Intermediate Hamiltonians for a regularized Yukawa well in two dimensions

In the continuum in two dimensions, H = −∇² + V(r) (ħ = 1, mass ½), with V(r) = −80(e^(−r) − e^(−3r))/r. Bound the lowest level E with |m| = 1 and with |m| = 2, by splitting off a solvable Coulomb Hamiltonian H₀ and projecting the rest on N functions. Errors, in brackets, are relative to the binding energy.

Bounds are rounded outwards (lower ones down, upper ones up), and the Sturmians' κ and Z in the safe direction. Errors come from the printed numbers.

Write H = H₀ + W with W > 0. By Cauchy–Schwarz, W ≥ Σ|i⟩(B⁻¹)ᵢⱼ⟨j| for any N functions, where Bᵢⱼ = ⟨i|1/W|j⟩. Bazley takes H₀'s lowest eigenstates, so the levels are bounded below by those of an N×N matrix, but capped at the first level of H₀ that is left out. Ritz's upper bound uses ⟨i|W|j⟩ in place of B⁻¹. Integrals and eigenvalues are enclosed in interval arithmetic, and errors are measured from the middle of a validated node count's interval. The tables give that matrix's lowest eigenvalue, the cap, and the resulting bounds.

For |m| = 1, −55.6085329 < E < −55.6085327, and the next level is between −22.94 and −22.93. The base potential −33/r leaves W = (33 − 80e^(−r) + 80e^(−3r))/r. H₀'s levels begin −121, −43.56 and −1089/49, and its first two reduced radial functions are r^(3/2) e^(−11r) and (1 − 22r/5)r^(3/2) e^(−33r/5). In the first, ⟨1/W⟩ ≈ 0.0222932, whose inverse 44.8567 replaces ⟨W⟩ ≈ 128.373. For N = 2, with normalized functions, B ≈ [[0.02229322, −0.02687306], [−0.02687306, 0.1748789]] and B⁻¹ ≈ [[55.0548, 8.46009], [8.46009, 7.01828]].
N | matrix's lowest | cap | lower | Ritz | lower, next level
1 | −76.14 | −43.56 | −76.2 (37%) | 7.4 (113%) | −43.6 (90%)
2 | −68.21 | −1089/49 | −68.3 (23%) | −51.9 (6.7%) | −34.3 (50%)
3 | −65.74 | −121/9 | −65.8 (18%) | −52.9 (4.9%) | −33.9 (48%)
4 | −64.81 | −9 | −64.9 (17%) | −53.2 (4.3%) | −33.5 (46%)
6 | −64.09 | −4.84 | −64.1 (15%) | −53.4 (4.0%) | −33.1 (44%)

The deeper base −110/r, tuned for N = 6, has the levels −12100/9, −484 and −12100/49. In its lowest state, ⟨1/W⟩ ≈ 0.000542307, whose inverse 1843.97 replaces ⟨W⟩ ≈ 2545.13. For N = 2, with normalized functions, B ≈ [[0.0005423071, −0.0002227704], [−0.0002227704, 0.001827179]] and B⁻¹ ≈ [[1941.19, 236.671], [236.671, 576.147]].
N | matrix's lowest | cap | lower | Ritz | lower, next level
1 | 499.5 | −484 | −484 (770%) | 1201 (2260%) | −484 (2010%)
2 | −1.48 | −12100/49 | −247 (344%) | 29.6 (153%) | −247 (977%)
3 | −52.10 | −12100/81 | −149.4 (169%) | −49.2 (12%) | −150 (554%)
4 | −55.6315 | −100 | −100.0 (80%) | −55.553 (0.10%) | −100.0 (336%)
6 | −55.6427 | −484/9 | −55.643 (0.062%) | −55.576 (0.059%) | −53.8 (135%)
The cap sets the lower bound on E at N = 1, 2, 3 and 4.

Bound Coulomb states are not complete, but the Sturmians Sₙ, which are r^(3/2) e^(−κr) times Laguerre polynomials orthonormal in the weight 1/r, are. With a base −Z/r, they make H₀ + κ² diagonal, with entries 2κ(n + 1.5) − Z for n = 0, 1, …. Projecting W on Sₙ/r then proves E ≥ −κ² if that diagonal plus B⁻¹ is positive, and no omitted entry is negative. Any Z ≥ 31 keeps W positive, and Z is taken about as large as the omitted entries allow. The Ritz column uses its own κ, at which −κ² is its result. For N = 1, κ = 7.472 and Z = 37.3 give the entries −14.884 and 0.06, and B⁻¹ ≈ 14.8850 lifts the first to 0.0010. For N = 2, κ = 7.4599 and Z = 52 give the entries −29.6203, −14.7005 and 0.2193. Then B ≈ [[0.03233395, −0.006619062], [−0.006619062, 0.03731365]], and the sum [[2.47234, 5.69291], [5.69291, 13.1092]] has determinant 0.0012.
N | κ | Z | lower | Sturmian Ritz | time
1 | 7.472 | 37.3 | −55.84 (0.42%) | −46.9 (16%) | 40 ms
2 | 7.4599 | 52 | −55.651 (0.076%) | −55.533 (0.14%) | 0.1 s
3 | 7.45729 | 67 | −55.6112 (0.0048%) | −55.535 (0.13%) | 0.2 s
4 | 7.4571174 | 82 | −55.608600 (0.00012%) | −55.6019 (0.012%) | 0.3 s
From below, three Sturmians beat the best result with six bound states.

For |m| = 2, −31.9970068 < E < −31.9970067, and the next level is between −11.30 and −11.29. With the base −33/r, H₀'s levels begin −43.56, −1089/49 and −121/9, and its first two reduced radial functions are r^(5/2) e^(−33r/5) and (1 − 66r/35)r^(5/2) e^(−33r/7). In the first, ⟨1/W⟩ ≈ 0.1384582, whose inverse 7.22240 replaces ⟨W⟩ ≈ 16.3798. For N = 2, with normalized functions, B ≈ [[0.1384582, −0.03038448], [−0.03038448, 0.1228585]] and B⁻¹ ≈ [[7.63687, 1.88870], [1.88870, 8.60654]].
N | matrix's lowest | cap | lower | Ritz | lower, next level
1 | −36.34 | −1089/49 | −36.4 (14%) | −27.1 (15%) | −22.3 (97%)
2 | −36.08 | −121/9 | −36.1 (13%) | −29.4 (8.1%) | −13.5 (20%)
3 | −35.87 | −9 | −35.9 (12%) | −29.9 (6.6%) | −13.5 (20%)
4 | −35.74 | −1089/169 | −35.8 (12%) | −30.2 (5.6%) | −13.5 (20%)
6 | −35.605 | −1089/289 | −35.7 (12%) | −30.4 (5.0%) | −13.5 (20%)

The deeper base −96/r, tuned for N = 6, has the levels −368.64, −9216/49 and −1024/9. In its lowest state, ⟨1/W⟩ ≈ 0.002052184, whose inverse 487.286 replaces ⟨W⟩ ≈ 618.790. For N = 2, with normalized functions, B ≈ [[0.002052184, −0.0008253046], [−0.0008253046, 0.005085772]] and B⁻¹ ≈ [[521.307, 84.5962], [84.5962, 210.355]].
N | matrix's lowest | cap | lower | Ritz | lower, next level
1 | 118.6 | −9216/49 | −189 (491%) | 251 (884%) | −189 (1570%)
2 | −19.33 | −1024/9 | −113.8 (256%) | −10.4 (67%) | −114 (909%)
3 | −31.738 | −9216/121 | −76.2 (138%) | −31.50 (1.6%) | −76.2 (575%)
4 | −31.99821 | −9216/169 | −54.6 (71%) | −31.9952 (0.0056%) | −54.6 (383%)
6 | −31.99832 | −9216/289 | −31.9984 (0.0044%) | −31.9956 (0.0044%) | −31.9 (182%)
The cap sets the lower bound on E at N = 1, 2, 3 and 4.

With Sturmians, the entries are 2κ(n + 2.5) − Z. For N = 1, κ = 5.698 and Z = 39.8 give the entries −11.31 and 0.086, and B⁻¹ ≈ 11.3131 lifts the first to 0.0031. For N = 2, κ = 5.6602 and Z = 50 give the entries −21.699, −10.3786 and 0.9418. Then B ≈ [[0.045862787, −0.0034866187], [−0.0034866187, 0.041479756]], and the sum [[0.245398, 1.84456], [1.84456, 13.8846]] has determinant 0.0049.
N | κ | Z | lower | Sturmian Ritz | time
1 | 5.698 | 39.8 | −32.47 (1.5%) | −30.8 (3.7%) | 70 ms
2 | 5.6602 | 50 | −32.038 (0.13%) | −31.39 (1.9%) | 0.2 s
3 | 5.65687 | 62 | −32.0002 (0.010%) | −31.960 (0.12%) | 0.3 s
4 | 5.656689 | 73 | −31.9982 (0.0037%) | −31.9914 (0.018%) | 0.4 s
6 | 5.6565911 | 96 | −31.997023 (0.000051%) | −31.99611 (0.0028%) | 0.7 s
From below, four Sturmians beat the best result with six bound states.